Raising a lower bound a few Pauli strings at a time: two C–O π bonds and two lone pairs of FeH(CO)₅⁺

FeH(CO)₅⁺, octahedral at the metal. Bond lengths in Å: C5–O6 1.15. We keep 8 electrons in 6 localized RHF/6-31G orbitals, and freeze the other 88. Filled in the mean field: 1 = sp(O6), 2 = sp(C5), 3 = π(C5–O6), 4 = π′(C5–O6). Empty: 5 = π*(C5–O6), 6 = π*′(C5–O6).

We keep only the states in which each of the orbital pairs (3, 5) and (4, 6) holds one up and one down electron. Orbitals 1 and 2 stay full. Each electron is then a qubit, which is 0 in the first orbital of its pair and 1 in the second. Qubits 1 and 2 are the pairs' up electrons, and 3 and 4 their down electrons. Leaving out states can only raise the energy, so a lower bound for these qubits is not one for the whole active space. In Pauli strings, with rounded coefficients in millihartree and without its constant or any very small terms, H is defined as the average of this sum and its image under the exchange of qubits 1 ↔ 3 and 2 ↔ 4:
350 X1 − 601 Z1 + 338 X2 − 615 Z2 + 213 X1X2 − 103 X1Z2 − 3 Y1Y2 − 94 Z1X2 + 47 Z1Z2 + 153 X1X3 − 132 X1Z3 + 34 Z1Z3 + 244 X1X4 − 116 X1Z4 − 106 Z1X4 + 57 Z1Z4 + 147 X2X4 − 138 X2Z4 + 38 Z2Z4

E₀ is the lowest eigenvalue of this H. Its energy is linear in the moments, the expectation values of Pauli strings. As H is real, we can take the state to be real, so that strings with an odd number of Y's have moment zero. We also average the state over the exchange, so that a string and its image have the same moment. Minimizing ⟨H⟩ over all values of the moments that meet a chosen set of necessary conditions is a semidefinite program, and gives a lower bound (the moment or sum-of-squares hierarchy, or bootstrap).

The conditions that we impose are:
- Box bounds: every moment is within ±1.
- The square O†O has ⟨O†O⟩ ≥ 0 for every real combination O of the operators in a chosen basis, so that their moment matrix ⟨A†B⟩ is positive semidefinite. The basis can hold 1 and any string on one or two qubits, times i if it has an odd number of Y's. Products follow from X² = Y² = Z² = 1, XY = iZ, YZ = iX and ZX = iY. A moment enters the program when it first appears in H or in a condition, so a larger basis can bring new unknowns. So we test a candidate on the known part of its matrix, leaving out the operators whose products with it are new moments.

This H is small enough to diagonalize, so we do that first. To make a trial state, we take the main kets of the exact lowest state, and optimize and round their amplitudes. This trial state, which we don't normalize, gives an upper bound. Its kets give the qubits in order, with Z = 1 on 0 and Z = −1 on 1.
ψ = 500|0000⟩ − 64|1010⟩ − 60|0101⟩ − 45|0110⟩ − 45|1001⟩ − 33|1100⟩ − 33|0011⟩ + 15|0100⟩ + 15|0001⟩ + 14|1000⟩ + 14|0010⟩ + 11|1110⟩ + 11|1101⟩ + 11|1011⟩ + 11|0111⟩ + 9|1111⟩
Its energy is U ≈ −1113.718, and its correlation energy, counted from its first ket, is 74. By the gap we mean U minus the lower bound, and by a gain or loss a rise or fall of the lower bound. We also use E₀ to judge our progress and decide when to stop.

We start with these operators in the basis:
Basis: 1, X1, Z1, X2, Z2, X3, Z3, X4, Z4
The bound is then −1388.7.

At each step we look for single operators or small groups that would rule out the current minimizer, and shortlist them, mainly by cheap estimates that use ψ. We try each candidate by solving again, and keep the one that raises the bound most per operator. Those that we show or work through are picked afterwards: the winner, and a sample that favours large gains and violations. Choices are made before rounding, and ties or very near ties are broken arbitrarily. Gains, losses and computed bounds follow from the rounded gaps, so a very small gain or loss shows as zero. Moments, matrix entries, weights and other diagnostics are each rounded from unrounded values, so they can disagree in the last digits, or show as zero when small. Numbers are computed in floating point unless they are called proved. Proved bounds are rounded outwards, and the windows between them come from the printed numbers, as do percentages. By the minimizer we mean the optimal moments, taken near their analytic centre if they aren't unique.

The dual solution is a certificate: it writes ⟨H⟩ as the bound plus nonnegative terms, such as weighted squares. A term's slack is its value in ψ, so the slacks add up to the gap and show where the bound, or ψ, falls short. In a tight certificate, an operator's square can therefore have a large weight only if the operator nearly annihilates ψ. A certificate's split into squares isn't unique, so squares that we quote in different places can come from different splits. In tables, O combines the new operators, and perhaps some already in the basis, so that its square has a negative average at the minimizer.

Step 1. The gap is 275.0. We try 51 candidates, and show 8.
Terms with most slack, taking at most one from each block: the square of X1 + X3 + 0.98 X2 + 1.36 + … with weight 70 has 157.
The off-diagonal moments that lower the minimizer's energy most, relative to ψ, are ⟨X1X4⟩ = −0.98 (−0.14 in ψ; coefficient 244 in ⟨H⟩, counting every term with this moment), ⟨X1X3⟩ = −0.98 (−0.22 in ψ; coefficient 153 in ⟨H⟩) and ⟨X2X4⟩ = −0.98 (−0.20 in ψ; coefficient 147 in ⟨H⟩).
add | O | ⟨O†O⟩ | in ψ | gain
iY1 | X1 + 0.7 iY1 − 0.7 X2 | −0.81 | 0.77 | 153.6
iY3 | X3 + 0.7 iY3 − 0.7 X4 | −0.81 | 0.77 | 153.6
iY3, iY4 | X3 + iY3 − X4 − iY4 | −4.0 | 0.05 | 263.0
iY4 | X4 − 0.7 X3 + 0.7 iY4 | −0.81 | 0.77 | 150.7
iY1Z2 | X1 − X2 + iY1Z2 | −3.0 | 1.0 | 100.7
X1X3 | Z1 − X1X3 − 1.4 | −1.6 | 0.72 | 67.8
iX2Y3 | Z3 − 0.7 Z4 + 0.7 iX2Y3 | −0.79 | 0.52 | 32.1
iY3X4 | Z3 − Z4 − iY3X4 | −3.0 | 1.0 | 35.1
We keep iY1. To see why iY1 and X1 go together, note that iY1|0000⟩ = −X1|0000⟩. So this ket of ψ is annihilated by iY1 + X1. Its square averages to 0.12 in ψ, against 1.0 for iY1 alone. The new certificate has iY1 in the square of X1 + 0.89 iY1 + 0.47 X4 + 0.9 + …, with weight 201.

Step 2. The gap is 121.4. We try 51 candidates, and show 12.
Terms with most slack: the square of X4 + 0.91 X2 + 0.72 X1 + 0.93 + … with weight 76 has 84.
(a) The minimizer has ⟨Y1Y2⟩ = 1 (0.17 in ψ; coefficient −3 in ⟨H⟩) and ⟨Z2⟩ = 0.99. For O = iY2 − 0.7 iY1 + 0.7 X2,
⟨O†O⟩ = 1.98 − 1.4⟨Y1Y2⟩ − 1.4⟨Z2⟩ = 1.98 − 1.40 − 1.39 = −0.81, against 0.42 in ψ.
Adding iY2 gains 109.4.
(b) The minimizer has ⟨X1X2⟩ = 0.06 and ⟨Z1Z2⟩ = 0.96. For O = iZ1Y2 − 0.7 X1 + 0.7 X2,
⟨O†O⟩ = 1.98 − 1.4⟨Y1Y2⟩ − 1.4⟨Z1Z2⟩ − 0.98⟨X1X2⟩ = 1.98 − 1.40 − 1.34 − 0.06 = −0.82, against 0.55 in ψ.
Adding iZ1Y2 gains 49.0.
Gains from other candidates: iY4 → 106.9; Z1X2 → 2.7; X1Z3 → 5.4; X2Z3 → 2.7; iX2Y4 → 73.1; iY2X4 → 73.1; iZ2Y4 → 12.2; Z2Z4 → 9.3; iZ3Y4 → 49.0; Z3Z4 → 0.9.
We keep iY2. Note that iY2|0000⟩ = −X2|0000⟩. So this ket of ψ is annihilated by iY2 + X2. Its square averages to 0.11 in ψ, against 1.0 for iY2 alone. The new certificate has iY2 in the square of X2 + 0.93 iY2 + 0.32 X4 + 0.62 + …, with weight 202.

Step 3. The gap is 12.01. We try 48 candidates, and show 9.
Off the diagonal, the energy is lowered most by ⟨X2X4⟩ = −0.27 (−0.20 in ψ; coefficient 147 in ⟨H⟩), ⟨X1X3⟩ = −0.29 (−0.22 in ψ; coefficient 153 in ⟨H⟩) and ⟨X1X4⟩ = −0.169 (−0.137 in ψ; coefficient 244 in ⟨H⟩).
The minimizer has ⟨Z1Z4⟩ = 0.71 (0.92 in ψ), ⟨Z1⟩ = 0.92 and ⟨Z2⟩ = 0.93. For O = Z2 + Z3 − Z2Z3 − 1,
⟨O†O⟩ = 4 + 4⟨Z1Z4⟩ − 4⟨Z1⟩ − 4⟨Z2⟩ = 4.00 + 2.84 − 3.68 − 3.72 = −0.56, against 0.14 in ψ.
Adding Z2Z3 would bring in 4 new moments. It gains 1.22.
Other candidates:
add | O | ⟨O†O⟩ | in ψ | gain
X1Z2 | iY1 + 0.9 X1Z2 − 0.6 iY2 − 0.5 X2 | −0.091 | 0.11 | 0.68
iY1X2 | Z1 − Z2 − 0.1 iY1X2 | −0.014 | 0.18 | 1.01
X1X3 | Z1 + Z3 − 0.5 X1X3 − 1.9 | −0.29 | 0.19 | 2.38
Z1Z3 | Z1 + Z3 − Z1Z3 − 1 | −0.57 | 0.27 | 1.96
X1X4 | Z1 + Z4 − 0.3 X1X4 − 1.8 | −0.089 | 0.24 | 0.40
X2X4 | Z2 + Z4 − 0.5 X2X4 − 1.9 | −0.27 | 0.19 | 2.35
iX2Y4 | Z3 − Z4 − 0.3 iX2Y4 | −0.074 | 0.16 | 0.45
Z2Z4 | Z2 + Z4 − Z2Z4 − 1 | −0.55 | 0.24 | 2.04
We keep X1X3. The new certificate has X1X3 in the square of iY1 + 0.98 X1 + 0.24 X1X3 + 0.99 + …, with weight 38.

Step 4. The gap is 9.63. We try 50 candidates, and show 10.
Terms with most slack: the square of X2 + 0.86 iY2 + 0.58 X1 + 1.19 + … with weight 130 has 5.1.
The minimizer has ⟨Z1Z4⟩ = 0.73 (0.92 in ψ), ⟨Z1⟩ = 0.93 and ⟨Z2⟩ = 0.93. For O = Z1 + Z4 − Z1Z4 − 1,
⟨O†O⟩ = 4 + 4⟨Z1Z4⟩ − 4⟨Z2⟩ − 4⟨Z1⟩ = 4.00 + 2.92 − 3.72 − 3.72 = −0.52, against 0.14 in ψ.
Adding Z1Z4 would bring in 4 new moments. It gains 1.09.
Other candidates:
add | O | ⟨O†O⟩ | in ψ | gain
iX1Y2 | Z1 − 0.7 Z2 − 0.3 X1X3 + 0.14 iX1Y2 − 0.4 | −0.015 | 0.083 | 1.22
X1Z2, iY1Z2 | X1Z2 + 0.7 iY1 + 0.7 iY1Z2 + 0.5 X1 + 0.5 X3 | −0.068 | 0.12 | 2.64
iZ1Y2 | X2 − 0.8 iY1 − 0.7 X1 + 0.6 iY2 + 0.5 iZ1Y2 + 0.1 X4 | −0.020 | 0.031 | 0.64
iY1X3 | X1X3 + 0.9 iY1X3 + 0.7 Z2 + 0.7 Z4 − 1 | −0.24 | 0.15 | 0.95
X1X4 | Z1 + Z4 − 0.3 X1X4 − 1.9 | −0.089 | 0.22 | 0.56
X1Z4 | X1 + 0.6 iY1 − 0.5 X1Z4 + 0.2 X4 − 0.1 iY2 | −0.036 | 0.064 | 1.08
Z2Z3 | Z2 + Z3 − Z2Z3 − 1 | −0.49 | 0.14 | 1.09
X2Z4 | X2 + 0.5 iY2 − 0.5 X2Z4 + 0.3 X4 | −0.046 | 0.053 | 0.68
X3Z4 | X1 + 0.9 iY1 + 0.3 X3Z4 − 0.2 iY2 + 0.2 X4 | −0.046 | 0.029 | 0.31
We keep X1Z2 and iY1Z2. Note that X1Z2|0000⟩ = −iY1|0000⟩. So this ket of ψ is annihilated by X1Z2 + iY1. Its square averages to 0.19 in ψ, against 1.0 for X1Z2 alone. The new certificate has X1Z2 in the square of iY2 + 0.95 X2 − 0.87 iY1 − 0.52 X1Z2 + …, with weight 50.

Step 5. The gap is 6.99. We try 43 candidates, and show 7.
Terms with most slack: the square of iY1 + 0.98 X2 + 0.93 X1 + 1.72 + … with weight 65 has 4.2.
The minimizer has ⟨Z2Z4⟩ = 0.73 (0.95 in ψ), ⟨Z2⟩ = 0.930 and ⟨X2X4⟩ = −0.25. For O = X2 + 0.5 iY2 − 0.5 X2Z4 + 0.2 X4,
⟨O†O⟩ = 1.54 − 2⟨Z2⟩ + 0.4⟨X2X4⟩ + 0.5⟨Z2Z4⟩ = 1.540 − 1.860 − 0.100 + 0.365 = −0.055, against 0.044 in ψ.
Adding X2Z4 would bring in 5 new moments. It gains 1.50.
Gains from other candidates: iY4 and Z2X4 → 1.55; iY1X2 → 0.72; iX1Y4 → 0.11; X2Z4 and iY2Z4 → 1.57; Z2Z4 → 1.02; iX3Y4 → 0.29.
We keep X2Z4. The new certificate has X2Z4 in the square of X2 + 0.69 iY2 − 0.28 X2Z4 + 0.27 X4 + …, with weight 34.

Step 6. The gap is 5.49. We try 50 candidates, and show 10.
add | O | ⟨O†O⟩ | in ψ | gain
iY4, Z1X4 | X4 + 0.6 iY4 − 0.5 Z1X4 + 0.2 X1Z2 + 0.1 X2Z4 | −0.027 | 0.048 | 1.87
iX1Y2 | Z1 + 0.6 Z4 − 0.3 Z2 − 0.2 X1X3 + 0.16 iX1Y2 − 1.3 | −0.018 | 0.11 | 0.80
iZ1Y2 | X1 − 0.78 iZ1Y2 − 0.73 X2 + 0.72 iY1Z2 + 0.26 iY1 + 0.12 X3 | −0.00093 | 0.0052 | 0.23
iY1X3 | X1X3 − X2Z4 + 0.9 iY1X3 + 0.8 X2 | −0.22 | 0.20 | 0.75
X1Z4 | X1 + 0.8 iY1 − 0.7 X1Z4 + 0.5 X1Z2 + 0.3 X4 + 0.2 X3 | −0.068 | 0.060 | 2.13
Z1Z4 | Z1 + Z4 − Z1Z4 − 1 | −0.34 | 0.14 | 0.92
Z2Z3 | Z2 + Z3 − Z2Z3 − 1 | −0.34 | 0.14 | 1.02
iY2Z4 | X2Z4 + 0.9 iY2Z4 − 0.3 X1X3 + 0.2 X1 + 0.2 X3 − 0.1 Z2 | −0.028 | 0.10 | 0.07
iY3X4 | Z2 − Z4 − 0.8 Z1 + 0.8 Z3 − 0.1 iY3X4 | −0.010 | 0.20 | 0.01
Z3X4 | Z3 + 0.9 Z2 − 0.52 Z3X4 + 0.48 X4 − 0.2 X1X3 − 1.8 | −0.0065 | 0.31 | 0.03
We keep X1Z4.

Step 7. The gap is 3.36. We try 44 candidates, and show 6.
Terms with most slack: the square of X1 + X2 + 0.98 iY1 + 0.76 + … with weight 148 has 1.7.
Off the diagonal, the energy is lowered most by ⟨X1X4⟩ = −0.149 (−0.137 in ψ; coefficient 244 in ⟨H⟩), ⟨X1X3⟩ = −0.234 (−0.218 in ψ; coefficient 153 in ⟨H⟩) and ⟨X2X4⟩ = −0.218 (−0.203 in ψ; coefficient 147 in ⟨H⟩).
add | O | ⟨O†O⟩ | in ψ | gain
Z1X2 | Z1X2 − 0.87 X2 − 0.87 X1Z2 + 0.76 X1 + 0.3 Z1 − 0.3 Z4 | −0.0015 | 0.017 | 0.01
iX1Y3 | X1X3 − X2Z4 + 0.9 X2 + 0.9 iX1Y3 | −0.20 | 0.18 | 0.49
iY1X3 | X1X3 − X2Z4 + 0.9 X2 + 0.9 iY1X3 | −0.20 | 0.18 | 0.34
Z1Z4, iY2Z4, Z3Z4 | Z4 − 0.6 X2Z4 − 0.5 Z1Z4 − 0.5 iY2Z4 − 0.5 Z3Z4 + 0.4 X1X3 | −0.025 | 0.12 | 0.44
X3X4 | X1Z2 + 0.9 iY1Z2 + 0.3 X3 − 0.3 X3X4 + 0.2 X4 | −0.052 | 0.089 | 0.46
X3X4, iY3X4 | X1Z2 − X3X4 − 0.9 X1 − 0.9 iY3X4 | −0.20 | 0.18 | 0.46
We keep iX1Y3.

Step 8. The gap is 2.867. We try 45 candidates, and show 5.
add | O | ⟨O†O⟩ | in ψ | gain
iY3 | X1 + X3 + 0.8 iY3 + 0.7 iY1 + 0.3 X2Z4 + 0.2 X4 | −0.049 | 0.043 | 0.928
iZ1Y2 | iY1Z2 + 0.8 X1 − 0.8 X2 − 0.8 iZ1Y2 + 0.2 X1Z4 + 0.1 X3 | −0.0083 | 0.0055 | 0.337
X1Z3, iY1Z3 | X1 + iY1 − X1Z3 − iY1Z3 + 0.4 X3 | −0.16 | 0.038 | 0.660
iY1Z3 | iY1 + 0.7 X1 − 0.4 iY1Z3 + 0.3 X3 + 0.14 X2Z4 + 0.13 X4 | −0.0082 | 0.013 | 0.609
Z1Z3 | Z1 + Z3 − Z1Z3 − 0.4 X1X3 − 1.1 | −0.17 | 0.044 | 0.665
We keep iY3. Note that iY3|0000⟩ = −X3|0000⟩. So this ket of ψ is annihilated by iY3 + X3. Its square averages to 0.12 in ψ, against 1.0 for iY3 alone. The new certificate has iY3 in the square of X1 + 0.97 X3 + 0.76 iY1 + 0.71 iY3 + …, with weight 29.

Step 9. The gap is 1.939. We try 50 candidates, and show 5.
Terms with most slack: the square of X2 + 0.76 iY2 + 0.65 X1 + 0.66 + … with weight 196 has 1.25.
add | O | ⟨O†O⟩ | in ψ | gain
iZ1Y2, iY2Z4, iZ2Y4 | X2Z4 − 0.9 iY1Z2 − 0.8 X1Z2 + 0.8 iY2Z4 + 0.4 iZ2Y4 + 0.1 iZ1Y2 | −0.051 | 0.022 | 0.937
iZ1Y3 | (no short one found with round coefficients and a sizeable violation) | – | – | 0.655
Z1Z3 | Z1Z3 − 0.9 Z1 − 0.9 Z3 + 0.4 X1X3 + 0.8 | −0.053 | 0.023 | 0.319
iY1Z4 | iY2 − iY1Z4 + 0.9 X2 − 0.8 X1Z4 + 0.4 X4 | −0.061 | 0.020 | 0.644
iZ2Y4 | iY3 + 0.8 X3 − 0.7 iZ2Y4 − 0.6 iY2 − 0.55 X4 − 0.4 X2Z4 | −0.013 | 0.020 | 0.231
We keep iZ1Y3. The new certificate has iZ1Y3 in the square of X1 + 0.87 iY1 − 0.2 iZ1Y3 + 0.49 + …, with weight 168.

Step 10. The gap is 1.284. We try 47 candidates, and show 2.
Terms with most slack: the square of X2 + 0.78 iY2 + 0.52 X1 + 0.55 + … with weight 217 has 0.98.
add | O | ⟨O†O⟩ | in ψ | gain
iY1Z4 | iY2 + 0.9 X2 − 0.9 iY1Z4 − 0.8 X1Z4 + 0.4 X4 | −0.049 | 0.022 | 0.497
iZ2Y4 | iY3 + 0.95 X3 − 0.4 iZ2Y4 − 0.29 X4 − 0.2 iY2 + 0.17 X1Z2 | −0.0034 | 0.016 | 0.189
We keep iY1Z4.

Step 11. The gap is 0.787. We try 45 candidates, and show 1.
add | O | ⟨O†O⟩ | in ψ | gain
iX1Y2 | (no short one found with round coefficients and a sizeable violation) | – | – | 0.232
We keep iX1Y2.

Steps 12 to 16, showing only what we keep:
step | gap | add | O | ⟨O†O⟩ | in ψ | gain
12 | 0.555 | iZ2Y3 | (no short one found with round coefficients and a sizeable violation) | – | – | 0.163
13 | 0.392 | Z1Z2 | (no short one found with round coefficients and a sizeable violation) | – | – | 0.094
14 | 0.298 | X3Z4 | (no short one found with round coefficients and a sizeable violation) | – | – | 0.079
15 | 0.219 | Z1Z4 | (no short one found with round coefficients and a sizeable violation) | – | – | 0.069
16 | 0.150 | Z2Z4 | (no short one found with round coefficients and a sizeable violation) | – | – | 0.052

With 17 operators added, the bound is −1113.816 and the gap is 0.098. We stop here, because little is left to gain in this way.

Putting every allowed operator into the basis would leave a gap of 0.006.

To see which of the first 15 choices still matter, we take each out of the final basis in turn:
operators | gain when added | loss if removed now
iY1 | 153.6 | 0.781
iY2 | 109.4 | 15.21
X1X3 | 2.38 | 0.119
X1Z2, iY1Z2 | 2.64 | 0.606
X2Z4 | 1.50 | 1.502
X1Z4 | 2.13 | 0.118
iX1Y3 | 0.49 | 0.258
iY3 | 0.928 | 0.753
iZ1Y3 | 0.655 | 0.390
iY1Z4 | 0.497 | 0.291
iX1Y2 | 0.232 | 0.216
iZ2Y3 | 0.163 | 0.208
Z1Z2 | 0.094 | 0.210
X3Z4 | 0.079 | 0.127
Z1Z4 | 0.069 | 0.071

The sum-of-squares certificate for the conditions that we chose, rounded to rational numbers and verified in exact arithmetic, proves E₀ ≥ −1113.817. These are some of its main squares:
weight | operator | slack
246 | X2 + 0.65 iY2 + 0.4 iY1 + 0.44 + … | 0.073
87 | iY3 + 0.65 X3 + 0.53 X1 − 0.51 iZ1Y3 + … | 0.016
49 | iY1 + 0.77 X1 − 0.63 iY1Z4 + 0.57 + … | 0.006
16 | X1Z4 + 0.99 iY1Z4 − 0.99 Z1 + 0.66 Z4 + … | 0.003
3.3 | X1X3 + 0.99 iX1Y3 − 0.83 X1Z2 − 0.69 iY1Z2 + … | 0.001
Note that X2|0000⟩ = −iY2|0000⟩. So this ket of ψ is annihilated by X2 + iY2. Its square averages to 0.11 in ψ, against 1.0 for X2 alone.

With the trial state, we have proved −1113.817 ≤ E₀ ≤ −1113.717, a window of 0.100, or 0.14% of ψ's correlation energy. Our earlier diagonalization gave E₀ ≈ −1113.723, so the lower bound is off by 0.094 and the upper by 0.006.